The magnetization curve of the spin-(½, 3/2, 3/2, ½) Heisenberg chain of linked squares

Each cell n ∈ ℤ has spins aₙ, bₙ, cₙ and dₙ of lengths ½, 3/2, 3/2 and ½ (ħ = 1), and

H = H₀ − h Sᶻ_total, with H₀ = Σₙ [aₙ·bₙ + aₙ·cₙ + bₙ·dₙ + cₙ·dₙ + dₙ·aₙ₊₁].

Bound M, the ground state's Sᶻ per cell, for h ≥ 0.

Bounds on energies, M and h are rounded outwards (lower ones down, upper ones up). Widths come from the printed bounds.

Let e(h) be the ground-state energy per cell. At h = 1.6, the translates of

K = a₂·b₂ + a₂·c₂ + b₂·d₂ + c₂·d₂ + 0.5 d₁·a₂ + 0.5 d₂·a₃ − 1.75 aᶻ₂ + 0.15 aᶻ₃ − 1.6 bᶻ₂ − 1.6 cᶻ₂ + 0.25 dᶻ₁ − 1.85 dᶻ₂

add up to H. The lowest sectors of K begin at −5.707 for total Sᶻ = 0 (52 states), −7.138 for 1 (46), −7.1751 for 2 (32) and −7.112 for 3 (17). So e(1.6) ≥ −7.176.

Below, L ≤ e comes in the same way from clusters of up to eight spins, with optimized weights. These are separate certificates, which are not printed, and L(1.6) = −7.139 improves on the bound from K. A matrix-product state with ⟨H₀⟩ ≤ ε and magnetization m (both rounded safely) gives e ≤ U = ε − hm, rounded up. Reversing all spins shows that M ≥ 0 for h > 0. A ground state at h is a trial state at h′, so (h′ − h)M ≤ U(h) − L(h′), and the best h′ on each side gives the last column. A cluster certificate proves M = 4 for h > 4.792.

h | ε | m | U | L | proved M
0 | −4.1722 | 0 | −4.1722 | −4.205 | within ±1.41
0.4 | −3.9278 | 2 | −4.7278 | −4.7354 | 1.30 to 2.01
0.8 | −3.9278 | 2 | −5.5278 | −5.535 | 1.981 to 2.014
1.2 | −3.9278 | 2 | −6.3278 | −6.3357 | 1.990 to 2.028
1.6 | −3.9278 | 2 | −7.1278 | −7.139 | 1.993 to 2.063
2 | −3.9278 | 2 | −7.9278 | −7.953 | 1.99 to 2.25
2.4 | −3.1974 | 2.3194 | −8.7639 | −8.827 | 2.03 to 2.66
2.8 | −2.48 | 2.5972 | −9.7521 | −9.827 | 2.31 to 2.86
3.2 | −1.845 | 2.809 | −10.8338 | −10.896 | 2.51 to 3.05
3.6 | −1.2064 | 3 | −12.0064 | −12.067 | 2.77 to 3.16
4 | −0.7624 | 3.1125 | −13.2124 | −13.268 | 2.89 to 3.35
4.4 | 0.3912 | 3.387 | −14.5116 | −14.549 | 3.10 to 3.60
4.8 | 3.25 | 4 | −15.95 | −15.95 | 4

The trial energy −3.9278 − 2h exceeds L(0.4) by at most 0.0076 and L(2) by at most 0.0252, so 2 − 0.0076/(h − 0.4) ≤ M ≤ 2 + 0.0252/(2 − h) in between. For 0.8 ≤ h ≤ 1.6, this keeps M within 1.981 to 2.063, where 2 is 1/2 of saturation. The trial state at h = 0.4 has, averaged over n, ⟨aᶻₙ⟩ = −0.287, ⟨bᶻₙ⟩ = 1.287, ⟨cᶻₙ⟩ = 1.287, ⟨dᶻₙ⟩ = −0.287, ⟨aₙ·bₙ⟩ = −0.988, ⟨aₙ·cₙ⟩ = −0.988, ⟨bₙ·dₙ⟩ = −0.988, ⟨cₙ·dₙ⟩ = −0.988 and ⟨dₙ·aₙ₊₁⟩ = 0.025.

At h = 1.2, the rows 0.4 and 1.6 give (−4.7354 + 6.3278)/0.8 ≤ M ≤ (−6.3278 + 7.139)/0.4. That interval depends on the cluster (a run of sites in the order a₁, b₁, c₁, d₁, a₂, …) as follows. The row d₁…a₃ beats the −7.176 of K on the same cluster, because K has simple weights in place of the optimal ones.

best of up to three clusters of each length, by the sum of both L | L(0.4) | L(1.6) | M(1.2) | width, as a part of saturation | time
a₁…a₂ | −4.798 | −7.166 | 1.91 to 2.10 | 4.8% | 0.07 s
d₁…a₃ | −4.762 | −7.143 | 1.957 to 2.038 | 2.0% | 0.1 s
a₁…c₂ | −4.7356 | −7.153 | 1.990 to 2.063 | 1.8% | 0.7 s
first table (up to 8 spins) | −4.7354 | −7.139 | 1.990 to 2.028 | 0.95% | 2 s

The rounded table can't prove an exactly flat plateau, but it limits how wide one can be. A state of magnetization M has ⟨H₀⟩ ≥ L + hM for every row of the first table. To be a ground state it must lie at or below every trial energy, which is possible only between the fields listed here for chosen values of M.

M | ⟨H₀⟩ ≥ | lowest h | highest h
0 | −4.205 | 0 | (−3.9278 + 4.205)/2 ≤ 0.14
1 | −4.205 | 0 | (−3.9278 + 4.205)/(2 − 1) ≤ 0.28
2 | −3.935 | (−3.935 + 4.1722)/2 ≥ 0.11 | (−3.1974 + 3.935)/(2.3194 − 2) ≤ 2.31
3 | −1.267 | (−1.267 + 1.845)/(3 − 2.809) ≥ 3.02 | (0.3912 + 1.267)/(3.387 − 3) ≤ 4.29